Stretching zero-point energy of 1-chloropropane

Consider the 7 bonds to hydrogen of 1-chloropropane (SMILES CCCCl), with the dihedral Cl–C–C–C near 65°, leaving out all other motion: 1 is C–H (1.098 Å, a = 1.96 Å⁻¹); 2 is C–H (1.100 Å, a = 1.96 Å⁻¹); 3 is C–H (1.103 Å, a = 1.95 Å⁻¹); 4 is C–H (1.106 Å, a = 1.95 Å⁻¹); 5 is C–H (1.103 Å, a = 1.94 Å⁻¹); 6 is C–H (1.101 Å, a = 1.94 Å⁻¹); 7 is C–H (1.101 Å, a = 1.93 Å⁻¹). With Δrᵢ a bond's extension and aᵢ its Morse parameter, let xᵢ = aᵢΔrᵢ ∈ ℝ, pᵢ = −i∂/∂xᵢ and yᵢ = 1 − exp(−xᵢ). Wilson's kinetic matrix and B3LYP/def2-SVP force constants, rounded and without couplings under 0.4%, give symmetric matrices g and f. In cm⁻¹, H = p·gp + y·fy, with

p·gp = 69.7(p₁² + p₂²) + 68.9(p₃² + p₄²) + 68.2(p₅² + p₆²) + 67.5p₇² − 3.4p₁p₂ − 3p₃p₄ − 3.2(p₅p₆ + p₅p₇) − 3.3p₆p₇,
y·fy = 35100y₁² + 34700y₂² + 34400y₃² + 33700y₄² + 34900y₅² + 35400y₆² + 36000y₇² + 380y₁y₂ + 480y₃y₄ + 360y₅y₆ + 320y₅y₇ + 330y₆y₇.

Bound its lowest eigenvalue E. All claims are about this model, not about experiment.

Bounds, including any figure marked "at least", are rounded outwards (lower ones down, upper ones up); within lower bounds, ε and d·η/2 are rounded up, and the bonds' energies down. The percentages below come from the printed numbers.

Uncoupled, each bond would be a Morse oscillator with energy √(gᵢᵢfᵢᵢ) − gᵢᵢ/4, in all 1546.6946 + 1537.7567 + 1522.3074 + 1506.5630 + 1525.7332 + 1536.7454 + 1541.9707 = 10717.7710. Since |2gᵢⱼpᵢpⱼ| ≤ ε(gᵢᵢpᵢ² + gⱼⱼpⱼ²) for ε = |gᵢⱼ|/√(gᵢᵢgⱼⱼ), and likewise for f, paying for the cross terms leaves the shares (0.975, 0.975, 0.978, 0.978, 0.952, 0.951, 0.951) of the gᵢᵢ and (0.994, 0.994, 0.992, 0.992, 0.989, 0.989, 0.99) of the fᵢᵢ. So E ≥ 1522.81 + 1514.01 + 1499.55 + 1484.04 + 1480.76 + 1490.67 + 1496.5 = 10488.34, and with one quantum in bond 5 the next level is at least 13352.49.

Completing a square with any vector field F(x) gives p·gp ≥ div F − F·g⁻¹F. Take F = N(y − η) for a matrix N with diagonal d, so that div F = Σdᵢ(1 − yᵢ), and put η = f⁻¹d/2. What remains is a quadratic form, and

E ≥ tr N − d·η/2 whenever f − Nᵀg⁻¹N ⪰ 0.

For N = diag(1549.2, 1540.2, 1528.1, 1512.3, 1513.1, 1523.6, 1528.1) that matrix has the pivots 646, 0.0769, 493, 2.31, 1290, 1010, 3.42, and E ≥ 10694.6 − 116.25. The choice N = √(gf) makes the matrix vanish. Its trace is half the sum of the harmonic frequencies 3035.5, 3041.4, 3088.1, 3090.5, 3123.6, 3143.9, 3149.8, which before their rounding is at least 10836.423. It has d = (1563.95, 1555.01, 1539.37, 1523.63, 1542.47, 1553.47, 1558.53) and η = (0.0222, 0.0223, 0.0222, 0.0224, 0.0219, 0.0217, 0.0214), whose unrounded values give d·η/2 ≤ 119.330.

From above, take the product of exp(−bᵢ(1 − mᵢ)xᵢ + bᵢyᵢ), with b = (22.44, 22.31, 22.34, 22.12, 22.62, 22.78, 23.09) and means ⟨y⟩ = m = (0.0222, 0.0223, 0.0222, 0.0224, 0.0219, 0.0217, 0.0215). Its energy is 5299.25 (kinetic) + 5300.06 (variances) + 119.37 (m·fm). Ritz's method multiplies it by polynomials in y. Each distance below is to the best opposite bound, 10717.105678 or 10717.105679, relative to the anharmonic correction 119.330.

method | bound | distance | time
N diagonal | ≥ 10578.35 | 116% | 30 ms
N on bonds that meet (17 entries) | ≥ 10717.093 | 0.011% | 30 ms
N full (49 entries) | ≥ 10717.093 | 0.011% | 20 ms
degree 0 (1 function) | ≤ 10718.7 | 1.3% | 40 ms
degree 2 (36 functions) | ≤ 10717.130 | 0.020% | 50 ms
degree 4 (330 functions) | ≤ 10717.105716 | 3.2×10⁻⁵% | 70 ms
degree 6 (1716 functions) | ≤ 10717.105679 | 8.4×10⁻⁷% | 100 ms

Temple's inequality, with the variance 0.002319 at degree 6 and the next level's bound 13352.49, gives E ≥ 10717.105678. That beats the full N. So 10717.105678 ≤ E ≤ 10717.105679 for 1-chloropropane, and the uncoupled value is too high by at least 0.66.

Forcing some entries of N to zero, and maximizing its trace again, shows what the 5 kinds of pair with the largest |NᵢⱼNⱼᵢ| are worth; the loss is the fall in the lower bound. Couplings are relative to the geometric mean of the diagonal, and the correlation of the y's is the Ritz state's.

pairs | bonds | in g | in f | correlation | loss
(6,7) | C–H, C–H | −0.024 | 0.005 | −0.014 | 30
(5,7) | C–H, C–H | −0.024 | 0.005 | −0.014 | 29
(1,2) | C–H, C–H | −0.024 | 0.005 | −0.015 | 29
(5,6) | C–H, C–H | −0.023 | 0.005 | −0.014 | 28
(3,4) | C–H, C–H | −0.022 | 0.007 | −0.014 | 22

For other masses, recalculate the full N, and the Ritz value at degree 6 with b and m adapted to the new g. A deuteron on bond 1 makes g₁₁ = 37.6 and 10309.612 ≤ E ≤ 10309.625. A deuteron on bond 2 makes g₂₂ = 37.6 and 10311.985 ≤ E ≤ 10311.999. A deuteron on bond 3 makes g₃₃ = 37.12 and 10315.336 ≤ E ≤ 10315.349. A deuteron on bond 4 makes g₄₄ = 37.12 and 10319.525 ≤ E ≤ 10319.538. A deuteron on bond 5 makes g₅₅ = 36.75 and 10314.323 ≤ E ≤ 10314.337. A deuteron on bond 6 makes g₆₆ = 36.75 and 10311.384 ≤ E ≤ 10311.398. A deuteron on bond 7 makes g₇₇ = 36.37 and 10309.922 ≤ E ≤ 10309.936. In this model deuterium therefore prefers bond 1 (C–H), by at least 0.29 cm⁻¹.

Gaps and ratios use the printed bounds unless stated. Intermediate decimals and uncertified values are each rounded from full precision. The final lower bound is from Temple's inequality.